Temple and Schur bounds for Cr₃V as a three-armed star

Site 1 is V⁴⁺ (s = 1/2); sites 2, 3, 4 are Cr³⁺ (s = 3/2). H = Σ J Sᵢ·Sⱼ over 3 bonds (model values, cm⁻¹):
J = 30 on 1–2, 1–4
J = 25 on 1–3
Bound E(S), the lowest energy of total spin S, and find the ground state's spin.

Bounds are rounded outwards (lower ones down, upper ones up), and the squared elements w and the terms of Schur's sum are rounded up. Errors and differences come from the printed numbers.

With S(…) summing spins, H is H₀ = 30 S₁·S(2,3,4) plus V = −5 S₁·S₃. If S(2,4) and S(2,3,4) have spins a and b, H₀ has Kambe's levels ε = −15 b(b+1) + 15 S(S+1) − 11.25. Also −5 S₁·S₃ ≥ −5×(1/2)×(3/2) = −3.75.

By Weyl, a sector's nth level is at least its nth ε − 3.75; ρ is this bound for n = 2. Its first Kambe state has ⟨H⟩ = η ≥ E, where each bond of V adds J × projection factors × the dot product of the groups it joins. V's squared elements w to other states follow from 6j symbols, and only nonzero ones are listed. Temple gives E ≥ η − Σw/(ρ − η) if η < ρ. The Schur complement gives E ≥ L if L < ρ and Σ w/(ε − 3.75 − L) ≤ η − L.

S = 4, 3 multiplets: (a, b) = (3, 9/2) at ε = −82.5, (2, 7/2) at 52.5, (3, 7/2) at 52.5.
  η = −82.5 − 5×(1/3)×(−11/4) = −935/12, between −77.91667 and −77.91666, and ρ = 48.75.
  To (3, 7/2) at 52.5: w = 5²×5/9 < 13.889
  Temple: E ≥ −77.91667 − 13.889/126.66666 ≥ −78.0264.
  Schur: L = −78.0263 works, as 13.889/126.7763 ≤ 0.10956 ≤ 0.10963.

S = 3, 5 multiplets: (a, b) = (2, 7/2) at ε = −67.5, (3, 7/2) at −67.5, (1, 5/2) at 37.5, (2, 5/2) at 37.5, …
  η = −67.5 − 5×(3/7)×(−9/4) = −1755/28, between −62.6786 and −62.6785. The lowest ε is degenerate, so Weyl's E ≥ −71.25 stands.

Diagonalization certifies −78.0249 ≤ E(4) ≤ −78.0248. Errors from that upper end, relative to η − E ≈ −77.91666 + 78.0248 = 0.10814, with Schur and Ritz keeping the lowest Kambe states exactly:
  Weyl: ≥ −86.25 (7606%)
  Temple: ≥ −78.0264 (1.5%)
  1 state: ≥ −78.0263 (1.4%), ≤ −77.91666 (100%)
With the true second level, about 48.75, in place of ρ, Temple's formula would give −77.91666 − 13.889/126.66666 ≈ −78.0263, an error of 1.4%.

For other spins Weyl gives E(2) ≥ −56.25 from (1, 5/2), E(1) ≥ −41.25 from (0, 3/2), E(0) ≥ −26.25 from (1, 1/2), and no less for the rest. So S = 4 is lowest, by between −71.25 + 78.0248 = 6.7748 and −62.6785 + 78.0249 = 15.3464 cm⁻¹.